Rydberg blockade on a 21-site patch of the square lattice, at detuning Δ = 1

21 atoms sit on a square grid of spacing 1 (dots are empty):
  .  1  .  .  .
  2  3  4  .  .
  5  6  7  8  .
  9 10 11 12 13
 14 15 16 17  .
 18 19 20  .  .
  . 21  .  .  .
A radius of 2.1 blockades 79 pairs. No such pair may be doubly excited. In units of half the Rabi frequency, H = −Σ σˣᵢ − Δk on the allowed configurations, where k counts excited atoms and Δ = 1. Bound the lowest energy E₀.

Bounds, including those on Hψ/ψ, ⟨k⟩ and the cliques' levels, are rounded outwards (lower ones down, upper ones up). Widths come from the printed bounds.

Keeping the blockade only inside the cliques {1,2,3,4,6}, {5,9,10,14}, {7,16}, {8,11,12,13,17}, {15,18,19,20,21} enlarges the space, which can only lower the energy. Each clique is then a superatom whose drive grows as √size, with lowest level −(1 + √(1 + 4×5))/2 > −2.792, −(1 + √(1 + 4×4))/2 > −2.562 and −(1 + √(1 + 4×2))/2 = −2, so E₀ ≥ −3×2.792 − 2.562 − 2 = −12.938.

Off-diagonal elements are ≤ 0, so E₀ ≥ min Hψ/ψ for any ψ > 0 (Barta). The N(k) configurations with k excitations leave at most F(k) atoms free to be excited. Take ψ = 0.62ᵏ. Then Hψ/ψ (last column) is lowest for an excited set that leaves the most free:
k | N | such a set | its free atoms | F | −k/0.62 − k − 0.62F ≥
0 | 1 | {} | {1…21} | 21 | −13.02
1 | 21 | {1} | {5,7…21} | 16 | −12.54
2 | 131 | {1,5} | {8,11,12,13,15…21} | 11 | −12.05
3 | 289 | {1,7,13} | {9,14,15,18,19,20,21} | 7 | −12.18
4 | 193 | {1,7,9,13} | {19,20,21} | 3 | −12.32
5 | 22 | {1,5,8,16,18} | {} | 0 | −13.07
So this ψ gives E₀ ≥ −13.07. From above, ψ = 0.6ᵏ weights the rows by N×0.36ᵏ ≈ 1, 7.56, 17.0, 13.5, 3.24, 0.133. The unrounded weights give ⟨k⟩ ≥ 2.2548, so E₀ ≤ −(1 + 2/0.6)⟨k⟩ ≤ −9.77.

Now let ψ be any function of k. Barta gives E₀ ≥ −12.28 if every ratio r(k) = ψ(k+1)/ψ(k) has F(k)r(k) ≤ 12.28 − k − k/r(k−1). Rounding each down:
  r(0) = 12.28/21 → 0.584
  r(1) = (12.28 − 1 − 1/0.584)/16 → 0.597
  r(2) = (12.28 − 2 − 2/0.597)/11 → 0.629
  r(3) = (12.28 − 3 − 3/0.629)/7 → 0.644
  r(4) = (12.28 − 4 − 4/0.644)/3 → 0.689
and finally 12.28 − 5 − 5/0.689 ≈ 0.023 ≥ 0. This is a tridiagonal eigenproblem with squared off-diagonals (k+1)F(k) = 21, 32, 33, 28, 15. Rayleigh's upper bound replaces F(k) by its mean (k+1)N(k+1)/N(k), giving 21, 2²×131/21 ≈ 25.0, 3²×289/131 ≈ 19.9, 4²×193/289 ≈ 10.7, 5²×22/193 ≈ 2.85.

Or each excited atom brings its own factor:
atoms | neighbours | factor | true occupation ≈
1, 21 | 1: {2,3,4,6} | 0.66 | 0.36
13 | 13: {8,11,12,17} | 0.7 | 0.35
2, 18 | 2: {1,3,4,5,6,9} | 0.62 | 0.07
3, 19 | 3: {1,2,4,5,6,7,10} | 0.57 | 0.06
4, 20 | 4: {1,2,3,6,7,8,11} | 0.62 | 0.09
5, 14 | 5: {2,3,6,7,9,10,14} | 0.7 | 0.14
8, 17 | 8: {4,6,7,11,12,13,17} | 0.66 | 0.09
12 | 12: {7,8,10,11,13,16,17} | 0.46 | 0.05
9 | 9: {2,5,6,10,11,14,15,18} | 0.76 | 0.19
7, 16 | 7: {3,4,5,6,8,10,11,12,16} | 0.8 | 0.16
6, 15 | 6: {1…5,7…11,15} | 0.32 | 0.02
10 | 10: {3,5,6,7,9,11,12,14,15,16,19} | 0.28 | 0.03
11 | 11: {4,6…10,12,13,15,16,17,20} | 0.27 | 0.01
Of the 657 configurations, none is worse than the first of these three:
  {1,5,11,19} excited, none free: −4 − 1/0.66 − 1/0.7 − 1/0.27 − 1/0.57 ≥ −12.402
  none excited, all free: −4×0.66 − 4×0.62 − 2×0.57 − 3×0.7 − 2×0.32 − 2×0.8 − 0.76 − 0.28 − 0.27 − 0.46 ≥ −12.370
  {1,7,9,17,19} excited, none free: −5 − 2/0.66 − 1/0.8 − 1/0.76 − 1/0.57 ≥ −12.351
So E₀ ≥ −12.402, against −13.07 with one factor.

Barta's and Rayleigh's bounds, each optimized separately, with parameters counted after symmetry and widths relative to the 5.2601 that driving provably gains below −5:
  ψ(k), from the two tridiagonal eigenvalues (5 parameters): [−12.2730, −9.8444], 46%
  a factor per excited atom (13 parameters): [−12.3519, −10.1673], 42%
  × a function of k (17 parameters): [−11.2254, −10.1958], 20%
  × a factor per free atom (28 parameters): [−10.5372, −10.2532], 5.4%
  × pair factors at distance 2 in the blockade graph (71 parameters, 0.2 s): [−10.4120, −10.2563], 3.0%
  eigenvector (all 657 configurations): [−10.2602, −10.2601]

Elsewhere ψ(k) gives [−4.21, −3.83] at Δ = −4, [−9.64, −7.87] at Δ = 0, [−15.53, −12.55] at Δ = 2 and [−100.75, −100.14] at Δ = 20. For large Δ the ends approach −5Δ − 15/Δ and −5Δ − 2.85/Δ.